A particle in a polyomino of 13 squares

· A B ·
C D E F
G H I J
K L M ·

A to M are unit squares. Bound the lowest eigenvalue λ of the continuum −∇² in the lettered region, with ψ = 0 on its walls. Then bound the probabilities of some well-occupied squares.

Bounds, including those on probabilities, are rounded outwards (lower ones down, upper ones up). Gaps and the probabilities' ranges come from the printed bounds.

Enlarging the region lowers λ, so the enclosing 4×4 box gives λ ≥ π²(1/16 + 1/16) ≥ 1.233. Rounding it into a disc of the same area 13 also lowers it (Faber–Krahn), so λ ≥ 2.4048²π/13 ≥ 1.397. Along a wall-to-wall chord of length ℓ, the kinetic energy is at least π²/ℓ² per unit probability. Summed over the axis-parallel chords through a point, 1/ℓ² is 1/16 + 1/16 = 1/8 in D, E, H and I; 1/16 + 1/9 = 25/144 in C, G, L and M; 1/9 + 1/9 = 2/9 in K; 1/16 + 1/4 = 5/16 in A, B, F and J. So λ ≥ π²/8 ≥ 1.233.

The inscribed 3×3 rectangle CDEGHIKLM gives λ ≤ 2π²/9 ≤ 2.194. A better trial state mixes the normalized ground states of three rectangles, each extended by zero: u₁ on CDEGHIKLM (3×3, level 2.194), u₂ on ABDEHILM (2×4, level 3.085) and u₃ on CDEFGHIJ (4×2, level 3.085). Where they overlap, (∫uᵢuⱼ, ∫∇uᵢ·∇uⱼ) is (0.722, 1.24) for u₁u₂ and u₁u₃; (0.720, 0.889) for u₂u₃. These are rounded to the safe side, and ψ = 5u₁ + 2u₂ + 2u₃ has ∫ψ² ≥ 67.64 and ∫|∇ψ|² ≤ 136.242, so λ ≤ 2.015.

Hersch's method gives each shared edge its own number p, and adds p∫ψ² over that edge to the energy on one side and −p∫ψ² on the other, which changes nothing in total. Each square then separates into intervals with these Robin coefficients at their ends (∞ at walls), and λ is at least the lowest square's level. The table gives each interval's two coefficients and its ground state, with rounded constants and coordinates measured within the square, and adds up the exact levels, each rounded down.

square | x ends: ground state | y ends: ground state | level ≥
A | (∞, 0.03): sin(1.59x) | (−1.3, ∞): sinh(0.978(1−y)) | 2.527 − 0.956 = 1.571
B | (−0.03, ∞): sin(1.55(1−x)) | (−1.26, ∞): sinh(0.907(1−y)) | 2.407 − 0.822 = 1.585
C | (∞, −1.15): sinh(0.681x) | (−0.21, ∞): sin(1.42(1−y)) | −0.464 + 2.028 = 1.564
D | (1.15, 0.07): cos(0.952x − 0.88) | (−0.17, 1.3): sin(0.807(1−y) + 0.56) | 0.907 + 0.652 = 1.559
E | (−0.07, 1.26): cos(0.881x + 0.079) | (−0.07, 1.26): cos(0.881y + 0.079) | 0.776 + 0.776 = 1.552
F | (−1.26, ∞): sinh(0.907(1−x)) | (−0.03, ∞): sin(1.55(1−y)) | −0.822 + 2.407 = 1.585
G | (∞, −0.74): sin(0.861x) | (0.72, 0.21): cos(0.902y − 0.67) | 0.740 + 0.814 = 1.554
H | (0.74, 0.17): cos(0.886x − 0.70) | (0.74, 0.17): cos(0.886y − 0.70) | 0.784 + 0.784 = 1.568
I | (−0.17, 1.3): sin(0.807(1−x) + 0.56) | (1.15, 0.07): cos(0.952y − 0.88) | 0.652 + 0.907 = 1.559
J | (−1.3, ∞): sinh(0.978(1−x)) | (∞, 0.03): sin(1.59y) | −0.956 + 2.527 = 1.571
K | (∞, −0.72): sin(0.891x) | (∞, −0.72): sin(0.891y) | 0.794 + 0.794 = 1.588
L | (0.72, 0.21): cos(0.902x − 0.67) | (∞, −0.74): sin(0.861y) | 0.814 + 0.740 = 1.554
M | (−0.21, ∞): sin(1.42(1−x)) | (∞, −1.15): sinh(0.681y) | 2.028 − 0.464 = 1.564

Hence λ ≥ 1.552, set by E. Subdividing tightens this. Each row below uses the optimal p on its grid for the lower bound, and Rayleigh–Ritz with piecewise biquadratic functions for the upper one. Graded parts grow as 1:3:5:… from both ends.

parts per side | numbers p | functions | lower | upper | gap/upper | time
1 | 18 | 37 | 1.562 | 1.672 | 6.6% | 8 ms
2 equal | 88 | 177 | 1.602 | 1.660 | 3.5% | 20 ms
4 equal | 384 | 769 | 1.628 | 1.656 | 1.7% | 50 ms
8 equal | 1600 | 3201 | 1.641 | 1.654 | 0.79% | 0.2 s
8 graded | 1600 | 3201 | 1.6462 | 1.6525 | 0.38% | 0.2 s
16 graded | 6528 | 13057 | 1.6504 | 1.6523 | 0.11% | 0.9 s

The certificate's 1.552 closes 61% of the gap between Faber–Krahn's 1.397 and the upper bound 1.6523.

Add a potential ±v where the ground state has probability P. As a trial state it gives λ(±v) ≤ λ ± vP, so with λ ≤ 1.6523, Hersch's lower bounds on λ(+v) and λ(−v) confine P.

place | v | λ(+v) ≥ | λ(−v) ≥ | proved range of P | best trial state
H | 0.5 | 1.7673 | 1.5186 | 23.0% to 26.8% | 24.9%
D | 0.5 | 1.7299 | 1.5582 | 15.5% to 18.9% | 17.1%
E | 0.5 | 1.7178 | 1.5697 | 13.1% to 16.6% | 14.7%
G | 0.5 | 1.6773 | 1.6170 | 5.0% to 7.1% | 6.0%